Slicing a valley into transverse oscillators

(a) A particle in two dimensions has H = −∇² + V with V = 3x⁴ + (y − x)² (ħ²/2m = 1). E₀ is its lowest energy. Bound E₀ from below by solving for y at fixed x, and from above by a trial state.
(b) As in (a), with V = 3x⁴ + 36(y − x)².

Bounds are rounded outwards (lower ones down, upper ones up). Gaps and percentages come from the rounded numbers as printed.

(a) At fixed x the y oscillator has energy at least 1. So E₀ is at least the lowest level of a particle on the line, for which now V = 3x⁴ + 1. Its ground state is even, so work on x > 0. For real W(x), integrating ‖ψ′ + Wψ‖² by parts gives H = A†A + U, with A = d/dx + W and U = V + W′ − W² (W(0) = 0 leaves no boundary term). As A†A ≥ 0, E₀ ≥ inf U, and a number lies under U if the difference can be written with no negative term.

With W = ax, U = 3x⁴ − a²x² + a + 1, and inf U is largest near a = 1.44. For W = 3x/2,
  W′ = 3/2 and W² = 9x²/4
  U = 3x⁴ − 9x²/4 + 5/2
  U − 133/64 = 3x⁴ − 9x²/4 + 27/64 = 3(x² − 3/8)² ≥ 0
so E₀ ≥ 133/64 > 2.078.

With W = bx² + ax, U = (3 − b²)x⁴ − 2abx³ − a²x² + 2bx + a + 1, and inf U is largest near a = 1.36 and b = 0.612. For W = 2x²/3 + 4x/3,
  W′ = 4x/3 + 4/3 and W² = 4x⁴/9 + 16x³/9 + 16x²/9
  U = 23x⁴/9 − 16x³/9 − 16x²/9 + 4x/3 + 7/3
  U − 7/3 = 23x⁴/9 − 16x³/9 − 16x²/9 + 4x/3 = x(x − 2/3)²(23x/9 + 83/189) + (25/21)x(x − 44/45)² ≥ 0
so E₀ ≥ 7/3 > 2.333.

Upper bound, in the plane. Under ψ², let x and y − κx be independent Gaussians with variances α and β, and means 0. The Gaussian has ⟨H⟩ = 1/(4α) + 1/(4β) + κ²/(4β) + 9α² + β + α(1 − κ)², and α = 7/32, β = 1/2 and κ = 5/16 give E₀ ≤ 8/7 + 1/2 + 25/512 + 441/1024 + 1/2 + 847/8192 < 2.726.

So 2.333 ≤ E₀ ≤ 2.726, a gap of 15% of the zero-point energy. Numerically (uncertified) E₀ ≈ 2.6925. On the same scale the lower bounds 2.078 and 2.333 miss it by 23% and 13%, and the upper by 1.2%. The problem on the line has its level near 2.5293, so slicing causes 45% of the best lower bound's miss.

(b) At fixed x the y oscillator has energy at least 6. So E₀ is at least the lowest level of a particle on the line, for which now V = 3x⁴ + 6.

With W = ax, U = 3x⁴ − a²x² + a + 6, and inf U is largest near a = 1.44. For W = x,
  W′ = 1 and W² = x²
  U = 3x⁴ − x² + 7
  U − 55/8 = 3x⁴ − x² + 1/8 = 2(x² − 1/4)² + x⁴ ≥ 0
so E₀ ≥ 55/8 > 6.87.

With W = bx² + ax, U = (3 − b²)x⁴ − 2abx³ − a²x² + 2bx + a + 6, and inf U is largest near a = 1.36 and b = 0.612. For W = x²/2 + 3x/2,
  W′ = x + 3/2 and W² = x⁴/4 + 3x³/2 + 9x²/4
  U = 11x⁴/4 − 3x³/2 − 9x²/4 + x + 15/2
  U − 43/6 = 11x⁴/4 − 3x³/2 − 9x²/4 + x + 1/3 = (x − 4/5)²(11x²/4 + 275x/96 + 25/48) + 17x³/480 + 21x²/400 ≥ 0
so E₀ ≥ 43/6 > 7.16.

Upper bound, in the plane. The Gaussian has ⟨H⟩ = 1/(4α) + 1/(4β) + κ²/(4β) + 9α² + 36β + 36α(1 − κ)², and α = 5/24, β = 5/48 and κ = 3/4 give E₀ ≤ 6/5 + 12/5 + 27/20 + 25/64 + 15/4 + 15/32 = 3059/320 < 9.56.

So 7.16 ≤ E₀ ≤ 9.56, a gap of 25% of the zero-point energy. Numerically (uncertified) E₀ ≈ 9.540. On the same scale the lower bounds 6.87 and 7.16 miss it by 28% and 25%, and the upper by 0.21%. The problem on the line has its level near 7.529, so slicing causes 84% of the best lower bound's miss.